Uncertainty principles compared for a three-term power-law potential in five dimensions

(a) A particle in five dimensions has H = −∇² + V with V = 9r³ − 2r + 10/r² (ħ²/2m = 1). E₀ is its lowest energy. Find which inequalities for the kinetic energy T bound E₀, and how well.
(b) A particle in five dimensions has H = −∇² + V with V = 9r³ − 2r + 14/r² (ħ²/2m = 1). E₀ is its lowest energy with angular momentum ℓ = 1. The rest is as in (a).

Bounds are rounded outwards (lower ones down, upper ones up). Gaps and percentages come from the rounded numbers as printed.

(a) The ground state has no node, so work among radial states. Here ∇²ψ = ψ″ + 4ψ′/r, with weight r⁴.

The radial field r^q has divergence (q + 4)r^(q − 1), so Cauchy–Schwarz gives 4T⟨r^(2q)⟩ ≥ (q + 4)²⟨r^(q − 1)⟩². The power means ⟨r^k⟩^(1/k) grow with k.

Hardy, q = −1. T ≥ (9/4)⟨1/r²⟩, so H ≥ U = 9r³ − 2r + 49/(4r²), and
  r²(U − 96/5) = 9r⁵ − 2r³ − 96r²/5 + 49/4 = (r − 1)²(9r³ + 18r² + 25r + 11) + (9/5)(r − 5/6)² ≥ 0
gives E₀ ≥ 96/5 = 19.2.

Coulomb, q = 0. With s = 1/⟨1/r⟩, T ≥ 4/s². But ⟨r⟩ ≥ s points the wrong way for −2r, so the minimum of 9s³ − 2s + 14/s², about 20.97, is not shown to be a bound.

Heisenberg, q = 1. With s = √⟨r²⟩, T ≥ 25/(4s²), while ⟨r³⟩ ≥ s³, ⟨r⟩ ≤ s and ⟨1/r²⟩ ≥ 1/s². So ⟨H⟩ ≥ F = 9s³ − 2s + 65/(4s²), and
  s²(F − 23) = 9s⁵ − 2s³ − 23s² + 65/4 = (s − 21/20)²(9s³ + 189s²/10 + 11107s/400 + 28449/2000) + (1/4)(s − 3/2)² + 249s/32000 + 3991/800000 ≥ 0
gives E₀ ≥ 23.

Upper bound. The mean energy of any trial state is at least E₀. The state ψ = r² e^(−a²r²/2) has ⟨rⁿ⁺²⟩/⟨rⁿ⟩ = (n + 9)/(2a²) and ⟨r⟩ = 128/(35√π·a), and kinetic energy 23a²/14. So ⟨H⟩ = 23a²/14 + 1152/(7√π·a³) − 256/(35√π·a) + 20a²/7, which has a minimum near a = 1.96, and a = 2 gives E₀ ≤ 46/7 + 144/(7√π) − 128/(35√π) + 80/7 = 18 + 592/(35√π) < 27.55.

So 23.00 ≤ E₀ ≤ 27.55, a gap of 43% of the zero-point energy (10.6). Numerically (uncertified) E₀ ≈ 27.458. On the same scale the lower bounds 19.20 and 23.00 miss it by 78% and 42%, and the upper by 0.87%.

(b) Writing ψ = rYf(r), with Y a spherical harmonic, makes f a radial function in 7 dimensions, with ∇²f = f″ + 6f′/r and weight r⁶.

The radial field r^q has divergence (q + 6)r^(q − 1), so Cauchy–Schwarz gives 4T⟨r^(2q)⟩ ≥ (q + 6)²⟨r^(q − 1)⟩².

Hardy, q = −1. T ≥ (25/4)⟨1/r²⟩, so H ≥ U = 9r³ − 2r + 81/(4r²), and
  r²(U − 79/3) = 9r⁵ − 2r³ − 79r²/3 + 81/4 = (r − 11/10)²(9r³ + 99r²/5 + 3067r/100 + 12137/750) + (r − 4/5)² + 547r/6000 + 2173/75000 ≥ 0
gives E₀ ≥ 79/3 > 26.333.

Coulomb, q = 0. With s = 1/⟨1/r⟩, T ≥ 9/s². But ⟨r⟩ ≥ s points the wrong way for −2r, so the minimum of 9s³ − 2s + 23/s², about 28.74, is not shown to be a bound.

Heisenberg, q = 1. With s = √⟨r²⟩, T ≥ 49/(4s²), while ⟨r³⟩ ≥ s³, ⟨r⟩ ≤ s and ⟨1/r²⟩ ≥ 1/s². So ⟨H⟩ ≥ F = 9s³ − 2s + 105/(4s²), and
  s²(F − 187/6) = 9s⁵ − 2s³ − 187s²/6 + 105/4 = (s − 7/6)²(9s³ + 21s² + 139s/4 + 8417/1248) + (6069/416)(s − 331/306)² ≥ 0
gives E₀ ≥ 187/6 > 31.166.

Upper bound. The state f = r² e^(−a²r²/2) has ⟨rⁿ⁺²⟩/⟨rⁿ⟩ = (n + 11)/(2a²) and ⟨r⟩ = 256/(63√π·a), and kinetic energy 43a²/18. So ⟨H⟩ = 43a²/18 + 1536/(7√π·a³) − 512/(63√π·a) + 28a²/9, which has a minimum near a = 2.00, and a = 2 gives E₀ ≤ 86/9 + 192/(7√π) − 256/(63√π) + 112/9 = 22 + 1472/(63√π) < 35.183.

So 31.166 ≤ E₀ ≤ 35.183, a gap of 28% of the height above the bottom of the well (14.2). Numerically (uncertified) E₀ ≈ 35.1253. On the same scale the lower bounds 26.333 and 31.166 miss it by 62% and 28%, and the upper by 0.41%.